Order of two Bloch levels at U in an orthorhombic lattice with space group Pnna

A particle in the infinite continuum has H = −∇² + V, with

V = 1.5 C₁ − 1.5 C₂ + 2 C₃ − 0.5 C₄
C₁ = cos y cos z
C₂ = sin x sin z
C₃ = cos x sin y sin z
C₄ = cos 2y

The coordinates are the phases bᵢ·r of the cell's reciprocal basis, so ∇² = ∂x² + 0.75∂y² + 1.25∂z², with energies in units of ħ²b₁²/2m. Reciprocal vectors G = (h, j, l) have integer entries, and |G|² = h² + 0.75j² + 1.25l².

At Bloch vector k = (1/2, 0, 1/2), sector A is even under (x, y, z) → (−x + π, y + π, −z + π) and (x + π, −y + π, z + π). Sector B is even under (x, −y + π, −z + π), and odd under (−x + π, y + π, −z + π). Bound their lowest levels, E_A and E_B, and Δ = E_B − E_A.

Bounds are rounded outwards (lower ones down, upper ones up), and each term in a sum's upper bound is rounded up. Percentages and bounds on Δ come from the printed numbers.

Term by term V ≥ −(1.5×1 + 1.5×1 + 2×1 + 0.5×1) = −5.5, and subdividing the cell proves V ≥ v = −2.63.

Sector A has symmetrized waves of kinetic energy 0.5625, 1.3125, 1.3125, …, of which eleven are needed.

function | kinetic energy t | mean square
f₁ = cos(x/2 − z/2) | 0.5625 | 1/2
f₂ = cos(x/2 + z/2) cos y | 1.3125 | 1/4
f₃ = sin(x/2 − z/2) sin y | 1.3125 | 1/4
f₄ = cos(3x/2 + z/2) | 2.5625 | 1/2
f₅ = cos(x/2 + 3z/2) | 3.0625 | 1/2
f₆ = sin(3x/2 + z/2) sin y | 3.3125 | 1/4
f₇ = cos(x/2 − z/2) cos 2y | 3.5625 | 1/4
f₈ = sin(x/2 + 3z/2) sin y | 3.8125 | 1/4
f₉ = cos(x/2 − 3z/2) cos y | 3.8125 | 1/4
f₁₀ = cos(3x/2 − 3z/2) | 5.0625 | 1/2
f₁₁ = sin(3x/2 − 3z/2) sin y | 5.8125 | 1/4

C₁f₁ = (1/2) f₂ + (1/2) f₉
C₂f₁ = (1/4) f₁ − (1/4) f₄ − (1/4) f₅ + (1/4) f₁₀
C₃f₁ = −(1/4) f₃ + (1/4) f₆ + (1/4) f₈ − (1/4) f₁₁
C₄f₁ = f₇
Vf₁ = −0.375 f₁ + 0.75 f₂ − 0.5 f₃ + 0.375 f₄ + 0.375 f₅ + 0.5 f₆ − 0.5 f₇ + 0.5 f₈ + 0.75 f₉ − 0.375 f₁₀ − 0.5 f₁₁

So f₁ has energy θ = 0.5625 − 0.375 = 0.1875, and squared couplings (after normalization) w₂ = 0.75²/2 = 0.28125, w₃ = 0.5²/2 = 0.125, w₄ = 0.375² = 0.140625, w₅ = 0.375² = 0.140625, w₆ = 0.5²/2 = 0.125, w₇ = 0.5²/2 = 0.125, w₈ = 0.5²/2 = 0.125, w₉ = 0.75²/2 = 0.28125, w₁₀ = 0.375² = 0.140625 and w₁₁ = 0.5²/2 = 0.125. W = V − v is nonnegative with mean 2.255 in f₁, so Cauchy–Schwarz gives W ≥ |Wf₁⟩⟨Wf₁|/⟨f₁, Wf₁⟩ (Aronszajn). This rank-one term lifts the lowest level of −∇² + v from −2.0675 to at least E, for any E between that and the next level, −1.3175, at which Σ w/(t + v − E) ≤ 2.255²/(E + 2.0675) − 2.255. At E = −1.41 the left side is 0.40625/0.0925 + 0.140625/1.3425 + 0.140625/1.8425 + 0.125/2.0925 + 0.125/2.3425 + 0.40625/2.5925 + 0.140625/3.8425 + 0.125/4.5925 ≤ 4.392 + 0.105 + 0.077 + 0.060 + 0.054 + 0.157 + 0.037 + 0.028 = 4.910 and the right is at least 5.478, so E_A ≥ −1.41. V averages 0.125 in f₂, so f₁ + u f₂ has energy (0.1875 + 0.75 u + 0.71875 u²)/(1 + 0.5 u²), and u = −0.52 gives E_A ≤ 0.00.

Sector B starts at t = 0.5625, 1.3125, 1.3125, …, of which eleven are needed.

function | t | mean square
g₁ = cos(x/2 + z/2) − sin(x/2 − z/2) | 0.5625 | 1
g₂ = sin(x/2 + z/2) sin y + cos(x/2 − z/2) sin y | 1.3125 | 1/2
g₃ = sin(x/2 + z/2) cos y − cos(x/2 − z/2) cos y | 1.3125 | 1/2
g₄ = sin(3x/2 + z/2) + cos(3x/2 − z/2) | 2.5625 | 1
g₅ = sin(x/2 + 3z/2) − cos(x/2 − 3z/2) | 3.0625 | 1
g₆ = cos(3x/2 + z/2) sin y − sin(3x/2 − z/2) sin y | 3.3125 | 1/2
g₇ = cos(x/2 + z/2) cos 2y − sin(x/2 − z/2) cos 2y | 3.5625 | 1/2
g₈ = cos(x/2 + 3z/2) cos y − sin(x/2 − 3z/2) cos y | 3.8125 | 1/2
g₉ = cos(x/2 + 3z/2) sin y + sin(x/2 − 3z/2) sin y | 3.8125 | 1/2
g₁₀ = cos(3x/2 + 3z/2) + sin(3x/2 − 3z/2) | 5.0625 | 1
g₁₁ = sin(3x/2 + 3z/2) sin y − cos(3x/2 − 3z/2) sin y | 5.8125 | 1/2

C₁g₁ = −(1/2) g₃ + (1/2) g₈
C₂g₁ = −(1/4) g₁ + (1/4) g₄ − (1/4) g₅ − (1/4) g₁₀
C₃g₁ = (1/4) g₂ + (1/4) g₆ − (1/4) g₉ + (1/4) g₁₁
C₄g₁ = g₇
Vg₁ = 0.375 g₁ + 0.5 g₂ − 0.75 g₃ − 0.375 g₄ + 0.375 g₅ + 0.5 g₆ − 0.5 g₇ + 0.75 g₈ − 0.5 g₉ + 0.375 g₁₀ + 0.5 g₁₁

Here θ = 0.5625 + 0.375 = 0.9375, and w₂ = 0.5²/2 = 0.125, w₃ = 0.75²/2 = 0.28125, w₄ = 0.375² = 0.140625, w₅ = 0.375² = 0.140625, w₆ = 0.5²/2 = 0.125, w₇ = 0.5²/2 = 0.125, w₈ = 0.75²/2 = 0.28125, w₉ = 0.5²/2 = 0.125, w₁₀ = 0.375² = 0.140625 and w₁₁ = 0.5²/2 = 0.125. Now W has mean 3.005, and E = −1.37 lies between −2.0675 and −1.3175. The sum is 0.40625/0.0525 + 0.140625/1.3025 + 0.140625/1.8025 + 0.125/2.0525 + 0.125/2.3025 + 0.40625/2.5525 + 0.140625/3.8025 + 0.125/4.5525 ≤ 7.739 + 0.108 + 0.079 + 0.061 + 0.055 + 0.160 + 0.037 + 0.028 = 8.267, against 3.005²/0.6975 − 3.005 ≥ 9.941, so E_B ≥ −1.37. V averages −0.625 in g₃, so g₁ + u g₃ has energy (0.9375 − 0.75 u + 0.34375 u²)/(1 + 0.5 u²), and u = 1.8 gives E_B ≤ 0.27.

So far −1.37 ≤ Δ ≤ 1.68, which leaves the order open. Now let P project on a sector's n functions of least kinetic energy, listed above or not. Ritz's upper bound ignores the rest. Schur's lower bound keeps the couplings to them, but lowers V to −2.63 among them. Aronszajn's lowers W = V + 2.63 ≥ 0 to WP(PWP)⁻¹PW, and also bounds the second level, which Temple's inequality needs.

sector | n | Ritz (upper) | Schur | Aronszajn | Temple | (upper − best lower)/splitting | time
A | 1 | 0.19 | −1.63 | −1.41 | no bound | 587% | 4 ms
A | 3 | −0.06 | −0.78 | −0.63 | −37.72 | 209% | 4 ms
A | 7 | −0.17 | −0.61 | −0.52 | −1.37 | 128% | 5 ms
A | 16 | −0.370 | −0.396 | −0.393 | −0.477 | 8.4% | 6 ms
A | 37 | −0.3843 | −0.3881 | −0.3879 | −0.4097 | 1.3% | 8 ms
A | 83 | −0.387217 | −0.387249 | −0.387248 | −0.387643 | 0.011% | 17 ms
A | 186 | −0.38724492 | −0.38724498 | −0.38724498 | −0.38724611 | 2.2×10⁻⁵% | 59 ms
B | 1 | 0.94 | −1.53 | −1.37 | no bound | 848% | 4 ms
B | 3 | 0.22 | −0.66 | −0.47 | no bound | 253% | 3 ms
B | 7 | 0.07 | −0.34 | −0.26 | −6.24 | 121% | 3 ms
B | 16 | −0.059 | −0.150 | −0.138 | −0.713 | 29% | 3 ms
B | 37 | −0.1119 | −0.1156 | −0.1154 | −0.1662 | 1.3% | 6 ms
B | 83 | −0.114779 | −0.114810 | −0.114809 | −0.115662 | 0.011% | 16 ms
B | 186 | −0.11480600 | −0.11480606 | −0.11480606 | −0.11480868 | 2.2×10⁻⁵% | 59 ms

Hence 0.27243886 ≤ Δ ≤ 0.27243898, and A is lower. Among all the levels at this k (uncertified), E_A is shared by bands 1 and 2 and E_B is shared by bands 3 and 4.

First-order perturbation theory gives Δ = 0.75. Second order gives 0.1875 − 0.40625/0.75 − 0.140625/2 − 0.140625/2.5 − 0.125/2.75 − 0.125/3 − 0.40625/3.25 − 0.140625/4.5 − 0.125/5.25 ≈ −0.748 for A, which is provably too low, by about 132% of |Δ|. For B it gives 0.9375 − 0.40625/0.75 − 0.140625/2 − 0.140625/2.5 − 0.125/2.75 − 0.125/3 − 0.40625/3.25 − 0.140625/4.5 − 0.125/5.25 ≈ 0.002, which is provably too high, by about 43% of |Δ|.

Against E_A ≈ −0.387, at n = 7 the Ritz value, −0.170, is 0.217 too high and the Schur bound, −0.610, is 0.223 too low. The omitted part of the state has mean kinetic energy 4.1 and mean potential −0.6 (uncertified), where the bound assumes −2.63. Giving every omitted function the least of their kinetic energies, 3.5625, makes the Schur bound −0.740, which multiplies its error by 1.6. Using the floor −5.5 instead makes the Schur bound −2.202, which multiplies its error by 8.1.